Closed-form bounds for heptazethrene in the Hubbard model

The molecule is C₂₈H₁₆, with the SMILES c1cc2cccc3c4cc5cc6cccc7cccc(c5cc4cc(c1)c23)c76. Its 28 carbons, numbered in that order, have one π orbital each, and the 34 bonds are 1–2–…–26, 1–26, 3–27, 7–27, 8–23, 10–21, 12–28, 16–28, 20–28 and 25–27. The Hamiltonian is H = −t Σ hᵢⱼ + U Σ nᵢ↑nᵢ↓, where hᵢⱼ = Σσ (c†ᵢσ cⱼσ + h.c.) hops along a bond. Here t = 1 and U = 8, so energies are in units of t.

We bracket E₀, the lowest energy of this finite lattice model with 28 π electrons, from the bond graph and its spectrum. Working figures are rounded, while bounds come from interval arithmetic.

Bounds are rounded outwards (lower ones down, upper ones up), and working figures to the nearest. Gaps and percentages come from the printed bounds, and a percentage after “at least” is rounded down.

The graph is bipartite, with the 14 atoms 1, 3, 5, 7, 9, 11, 13, 15, 17, 19, 21, 23, 25 and 28 on one sublattice and 14 on the other, so by Lieb's theorem the ground state has spin 0. Its adjacency matrix A has no zero eigenvalues, and the eigenvalues are ±x, where y = x² solves y¹⁴ − 34y¹³ + 509y¹² − … + 81 = 0. So x = 2.58477, 2.45044, 2.10021, 1.78013, 1.73205 (twice), 1.30103, 1.29660, 1 (four times), 0.58681 and 0.12798. Dropping the repulsion gives E₀ ≥ −2Σx ≥ −39.385.

At half filling the repulsion equals 4Σ(nᵢ − 1)². Give each atom all of its repulsion and half of each hop. Its d neighbours act as one orbital with hopping √d/2, so that star's lowest energy is 2 − √(4 + d). With 16 of degree 2 and 12 of degree 3, E₀ ≥ −16×0.4495 − 12×0.6458 = −14.9416.

Langer and Mattis's bound splits H − 56 by spin, into two copies of Tσ + 2Σsᵢ(nᵢσ − ½), where Tσ is one spin's hopping and sᵢ = 2nᵢ,−σ − 1 = ±1 is conserved. With s the diagonal matrix of those signs, each is at least −½tr√(A² + 4 − 2(As + sA)). Changing sign on one sublattice reverses only the last term, so by concavity it can be dropped:
E₀ ≥ 56 − tr√(A² + 4) ≈ 56 − 2(3.26819 + 3.16301 + 2.90015 + 2.67747 + 2×2.64575 + 2.38593 + 2.38352 + 4×2.23607 + 2.08431 + 2.00409) = −14.20490, and the certified bound is E₀ ≥ −14.205.

Counting closed walks avoids the eigenvalues. From tr A² = 68, Jensen's inequality gives E₀ ≥ 56 − 28√(17/7 + 4) ≥ −14.993. The graph has 34 bonds, 52 two-bond paths, 80 three-bond paths, 12 three-armed stars and seven 6-cycles, so tr A⁴ = 2×34 + 4×52 = 276 and tr A⁶ = 2×34 + 12×52 + 6×80 + 12×12 + 12×7 = 1400. The Gauss rule with these moments of y = x² has nodes at the roots of 194y² − 1277y + 1189, 1.1225 and 5.4600, with weights 19.5689 and 8.4311. It can only overestimate √(y + 4), whose fourth derivative is negative, so E₀ ≥ −14.222, which recovers 98% of the 0.788 that Jensen lost.

For upper bounds, let the two spins fill the negative levels of −A with opposite staggered potentials ±Δ. At Δ = 3.7, with ω = √(x² + Δ²), each eigenvalue ±x contributes −x²/ω to the hopping energy and Δ/ω to the total staggered moment.

x | eigenvalues | ω | x²/ω | Δ/ω
2.58477 | 2 | 4.51343 | 1.48026 | 0.81978
2.45044 | 2 | 4.43787 | 1.35305 | 0.83373
2.10021 | 2 | 4.25451 | 1.03675 | 0.86967
1.78013 | 2 | 4.10595 | 0.77177 | 0.90113
1.73205 | 4 | 4.08534 | 0.73433 | 0.90568
1.30103 | 2 | 3.92208 | 0.43158 | 0.94338
1.29660 | 2 | 3.92061 | 0.42880 | 0.94373
1.00000 | 8 | 3.83275 | 0.26091 | 0.96536
0.58681 | 2 | 3.74624 | 0.09192 | 0.98766
0.12798 | 2 | 3.70221 | 0.00442 | 0.99940

The hopping energy is −16.22170, and the moment per atom is m = 0.926520. Each atom's double occupancy is (1 − mᵢ²)/4, and uneven moments only lower the total, so this spin-density wave's repulsion is at most 56(1 − m²) ≈ 7.92740, and E₀ ≤ −8.294. A self-consistent unrestricted determinant reaches −8.305, with |n↑ − n↓| = 0.94 (1, 2, 4, 5, 6, 9, 11, 13, 14, 15, 17, 18, 19, 22, 24, 26) and 0.91 (3, 7, 8, 10, 12, 16, 20, 21, 23, 25, 27, 28) on the atoms in brackets.

A product of singlets puts the six-electron ground state on the hexagons {1, 2, 3, 25, 26, 27}, {8, 9, 10, 21, 22, 23} and {12, 13, 14, 15, 16, 28} (at most −2.0481 each) and the two-electron one on 4–5, 6–7, 17–18 and 19–20 (4 − √20 = −0.4721 each), and leaves one electron on each of atoms 11 and 24. The other 12 bonds average to zero, so E₀ ≤ −8.032.

With the unrestricted determinant, −14.205 ≤ E₀ ≤ −8.305, a gap of 71% of that state's binding energy from separate atoms. A matrix-product state of bond dimension 200 reaches −10.522, so at least 37% of that gap is on the upper side. Redoing the closed-form constructions at other U, with Δ retuned (to 0, the free determinant, for U ≤ 1), gives:

U | E₀ ≥ | ≤ spin-density wave | ≤ product of singlets | gap to the best of these
0.5 | −36.146 | −35.884 | −28.887 | 0.73%
1 | −33.320 | −32.384 | −26.049 | 2.9%
2 | −28.580 | −25.448 | −21.172 | 12%
4 | −21.778 | −15.551 | −14.319 | 40%
16 | −8.032 | −4.223 | −4.165 | 90%